Does a sum of classical squares stay positive?

(a) On the line, with [x, p] = i, let H be the Weyl-ordered operator with the symbol h = (x² + p²)² + 4(p² − 1)². Prove or refute the claim H ≥ 0, and enclose E₀, the infimum of ⟨H⟩.
(b) As in (a), with h = (x² + p² − 1)² + 4(p² − 1)².

Bounds are rounded outwards (lower ones down, upper ones up). Gaps and percentages come from the rounded numbers as printed.

(a) Expanded, h = x⁴ + 2x²p² + 5p⁴ − 8p² + 4. Weyl ordering turns x²p² into px²p − 1/2. So H = 5p⁴ + 2px²p − 8p² + x⁴ + 3.

H is real, so take ψ real. Products are reduced by parts: ∫fψψ′ = −½∫f′ψ², ∫fψ′ψ″ = −½∫f′ψ′² and ∫fψψ″ = ∫(½f″ψ² − fψ′²).

The squares
  5‖ψ″ − (1/5)x²ψ + (22/25)ψ‖² = ⟨5p⁴ + 2px²p − (44/5)p² + (1/5)x⁴ − (44/25)x² + 234/125⟩
  (4/5)‖x²ψ − (11/40)ψ‖² = ⟨(4/5)x⁴ − (11/25)x² + 121/2000⟩
  (4/5)‖ψ′ + (13/8)xψ‖² = ⟨(4/5)p² + (169/80)x² − 13/10⟩
  (7/80)‖xψ‖² = ⟨(7/80)x²⟩
add up to ⟨H − 947/400⟩, so E₀ ≥ 947/400 > 2.367.

The state e^(−2x²/5) has ⟨p⁴⟩ = 12/25, ⟨px²p⟩ = 3/4, ⟨p²⟩ = 2/5 and ⟨x⁴⟩ = 75/64, so E₀ ≤ 12/5 + 3/2 − 16/5 + 75/64 + 3 = 1559/320 < 4.872.

The state (1 − x²/10)e^(−3x²/10) has ⟨p⁴⟩ = 423/820, ⟨px²p⟩ = 131/164, ⟨p²⟩ = 35/82 and ⟨x⁴⟩ = 1475/1476, so E₀ ≤ 423/164 + 131/82 − 140/41 + 1475/1476 + 3 = 1757/369 < 4.762.

So 2.367 ≤ E₀ ≤ 4.762, a gap of 51% of |E₀|. Numerically (uncertified) E₀ ≈ 4.7420. On the same scale the lower bound misses it by 50%, and the upper bounds 4.872 and 4.762 by 2.7% and 0.42%. The claim holds here. It can fail: the symbol x²p² gives px²p − 1/2, whose infimum is −1/4.

(b) Expanded, h = x⁴ + 2x²p² + 5p⁴ − 2x² − 10p² + 5. So H = 5p⁴ + 2px²p − 10p² + x⁴ − 2x² + 4.

The squares
  5‖ψ″ − (1/5)x²ψ + (76/75)ψ‖² = ⟨5p⁴ + 2px²p − (152/15)p² + (1/5)x⁴ − (152/75)x² + 3526/1125⟩
  (4/5)‖x²ψ − (7/30)ψ‖² = ⟨(4/5)x⁴ − (28/75)x² + 49/1125⟩
  (2/15)‖ψ′ + (13/8)xψ‖² = ⟨(2/15)p² + (169/480)x² − 13/60⟩
  (23/480)‖xψ‖² = ⟨(23/480)x²⟩
add up to ⟨H − 187/180⟩, so E₀ ≥ 187/180 > 1.03.

The state e^(−3x²/8) has ⟨p⁴⟩ = 27/64, ⟨px²p⟩ = 3/4, ⟨p²⟩ = 3/8, ⟨x⁴⟩ = 4/3 and ⟨x²⟩ = 2/3, so E₀ ≤ 135/64 + 3/2 − 15/4 + 4/3 − 4/3 + 4 = 247/64 < 3.86.

The state (1 − x²/10)e^(−3x²/10) has ⟨p⁴⟩ = 423/820, ⟨px²p⟩ = 131/164, ⟨p²⟩ = 35/82, ⟨x⁴⟩ = 1475/1476 and ⟨x²⟩ = 145/246, so E₀ ≤ 423/164 + 131/82 − 175/41 + 1475/1476 − 145/123 + 4 = 1376/369 < 3.73.

So 1.03 ≤ E₀ ≤ 3.73, a gap of 73% of |E₀|. Numerically (uncertified) E₀ ≈ 3.706. On the same scale the lower bound misses it by 72%, and the upper bounds 3.86 and 3.73 by 4.2% and 0.65%. The claim holds here.